Contact forces on a line: energy bounds for ABC with masses 4 : 1 : 2

Particles on a continuous line, at zero total momentum, have H = Σpᵢ²/2mᵢ − Σgᵢⱼ δ(xᵢ − xⱼ), with ħ = 1, masses m_A = 4, m_B = 1 and m_C = 2, and couplings g_AC = 1, g_BC = 0 and g_AB = 1, 2 or 5. Bound the bottom E of the spectrum of ABC, and test its stability.

Bounds given as decimals are rounded outwards (lower ones down, upper ones up), and decimal values of ε down. Percentages come from the printed numbers.

Pairs. If the kinetic energy is shared out as Σaᵢⱼpᵢⱼ², with pᵢⱼ conjugate to xᵢ − xⱼ, each attractive pair contributes at least −g²/4a. With μ the reduced mass, the naive a = 1/(4μ) drops the pairs' overall motion, and Hall and Post's a = (mᵢ + mⱼ)/(2μΣm) does not. Their optimized version also mixes spectators' momenta into each pᵢⱼ (particles are numbered alphabetically). Percentages are gaps to the best upper bound, relative to its size.
For g_AB = 1, the attractive pairs AB and AC get a = (5/16, 3/16) and E ≥ −4/5 − 4/3 = −32/15 (98%), or a = (25/56, 9/28) and E ≥ −14/25 − 7/9 ≥ −1.338 (24%). With p₁₂ = (p₁ − p₂)/2 + (62/147)p₃ and p₁₃ = (p₁ − p₃)/2 + (16/55)p₂, the shares can be a = (0.6081, 0.3712), rounded down, and E ≥ −1.085 (0.72%).
For g_AB = 2, the attractive pairs AB and AC get a = (5/16, 3/16) and E ≥ −16/5 − 4/3 = −68/15 (98%), or a = (25/56, 9/28) and E ≥ −56/25 − 7/9 ≥ −3.018 (32%). With p₁₂ = (p₁ − p₂)/2 + (14/39)p₃ and p₁₃ = (p₁ − p₃)/2 + (21/53)p₂, the shares can be a = (0.6209, 0.3623), rounded down, and E ≥ −2.301 (0.66%).
For g_AB = 5, the attractive pairs AB and AC get a = (5/16, 3/16) and E ≥ −20 − 4/3 = −64/3 (99%), or a = (25/56, 9/28) and E ≥ −14 − 7/9 = −133/9 (38%). With p₁₂ = (p₁ − p₂)/2 + (5/16)p₃ and p₁₃ = (p₁ − p₃)/2 + (10/21)p₂, the shares can be a = (0.6247, 0.3488), rounded down, and E ≥ −10.73 (0.29%).

Orderings. Cut space into the orderings of the particles, and split each contact's g into shares y and y′ for the two orderings that meet there. In one ordering, give the particles numbers u that step up by y from left to right. Completing the squares |∂ᵢΨ + 2mᵢuᵢΨ|², with Σmu shifted to 0, absorbs those shares and leaves the energy ε = −2[Σmu² − (Σmu)²/Σm], so E ≥ min ε. One choice is y = g/2. Another is Barta's, 2mᵢuᵢ = −∂ᵢ ln ψ for ψ = exp(−Σκᵢⱼ|xᵢ − xⱼ|) with κ = μg, and then ε is ψ's local energy. Mirror images are counted together.
For g_AB = 1, κ = 4/5 (AB), 4/3 (AC) and 0 (BC).
ordering | ε for y = g/2 | 2mu from ψ | its ε
ABC | −6/7 | −32/15, 4/5, 4/3 | −4/3
ACB | −6/7 | −32/15, 4/3, 4/5 | −4/3
BAC | −10/7 | −4/5, −8/15, 4/3 | −4/5
Halving is limited by BAC, where u = (0, 1/2, 1) and E ≥ −2[3 − 4²/7] = −10/7 (33%). Barta's choice is limited by ABC, and gives E ≥ −4/3 (24%).
For g_AB = 2, κ = 8/5 (AB), 4/3 (AC) and 0 (BC).
ordering | ε for y = g/2 | 2mu from ψ | its ε
ABC | −24/7 | −44/15, 8/5, 4/3 | −14/5
ACB | −6/7 | −44/15, 4/3, 8/5 | −14/5
BAC | −3 | −8/5, 4/15, 4/3 | −26/15
Halving is limited by ABC, where u = (0, 1, 1) and E ≥ −2[3 − 3²/7] = −24/7 (50%). Barta's choice is limited by ABC, and gives E ≥ −14/5 (22%).
For g_AB = 5, κ = 4 (AB), 4/3 (AC) and 0 (BC).
ordering | ε for y = g/2 | 2mu from ψ | its ε
ABC | −150/7 | −16/3, 4, 4/3 | −12
ACB | −6/7 | −16/3, 4/3, 4 | −12
BAC | −90/7 | −4, 8/3, 4/3 | −28/3
Halving is limited by ABC, where u = (0, 5/2, 5/2) and E ≥ −2[75/4 − (15/2)²/7] = −150/7 (100%). Barta's choice is limited by ABC, and gives E ≥ −12 (12%).

Best shares. Maximizing min ε, with y + y′ ≥ g at each contact, is a convex problem, whose solution is rounded here. The last column compares its multipliers with the orderings' probabilities in the best one-term trial state, each rounded so that they add up to 1. For g_AB = 1:
ordering | y | ε | probability
ABC | 0.605, −0.066 | −1.085 | 0.214 / 0.200
ACB | 0.539, 0.066 | −1.085 | 0.350 / 0.329
BAC | 0.395, 0.461 | −1.083 | 0.436 / 0.471
So E ≥ −1.085, and with six decimals in y, E ≥ −1.0840 (0.63%, 0.05 s).
For g_AB = 2:
ordering | y | ε | probability
ABC | 1.052, −0.411 | −2.301 | 0.302 / 0.288
ACB | 0.641, 0.411 | −2.301 | 0.258 / 0.237
BAC | 0.948, 0.359 | −2.298 | 0.440 / 0.475
So E ≥ −2.301, and with six decimals in y, E ≥ −2.300 (0.61%, 0.01 s).
For g_AB = 5:
ordering | y | ε | probability
ABC | 2.512, −1.545 | −10.72 | 0.394 / 0.383
ACB | 0.967, 1.545 | −10.72 | 0.139 / 0.131
BAC | 2.488, 0.033 | −10.71 | 0.467 / 0.486
So E ≥ −10.72, and with six decimals in y, E ≥ −10.711 (0.11%, 0.02 s).

Upper bounds. The state exp(−Σ c × gap between neighbours) is continuous if each rate c depends only on the two groups that the gap separates, and an ordering then has weight Π1/c, as does its mirror image.
For g_AB = 1, ψ has c = 32/15 (A|BC), 4/5 (B|AC) and 4/3 (C|AB), and the weighted mean of its ε gives E ≤ −16/15. Rates (2, 0.85, 1.4) give −1.0726, and a sum of six such terms gives −1.0772 (1.6 s).
For g_AB = 2, ψ has c = 44/15 (A|BC), 8/5 (B|AC) and 4/3 (C|AB), and the weighted mean of its ε gives E ≤ −34/15. Rates (2.8, 1.7, 1.4) give −2.279, and a sum of six such terms gives −2.286 (0.7 s).
For g_AB = 5, ψ has c = 16/3 (A|BC), 4 (B|AC) and 4/3 (C|AB), and the weighted mean of its ε gives E ≤ −32/3. Rates (5.2, 4.1, 1.4) give −10.689, and a sum of six such terms gives −10.699 (1.0 s).

Result. The same method bounds the fragments, whose energies are the break-up thresholds. For g_AB = 1, −1.0840 ≤ E ≤ −1.0772. The thresholds obey E(AC) ≥ −2/3, E(AB) ≥ −2/5 and E(BC) ≥ 0, so ABC is stable by at least 0.41. For g_AB = 2, −2.300 ≤ E ≤ −2.286. The thresholds obey E(AB) ≥ −8/5, E(AC) ≥ −2/3 and E(BC) ≥ 0, so ABC is stable by at least 0.68. For g_AB = 5, −10.711 ≤ E ≤ −10.699. The thresholds obey E(AB) ≥ −10, E(AC) ≥ −2/3 and E(BC) ≥ 0, so ABC is stable by at least 0.69.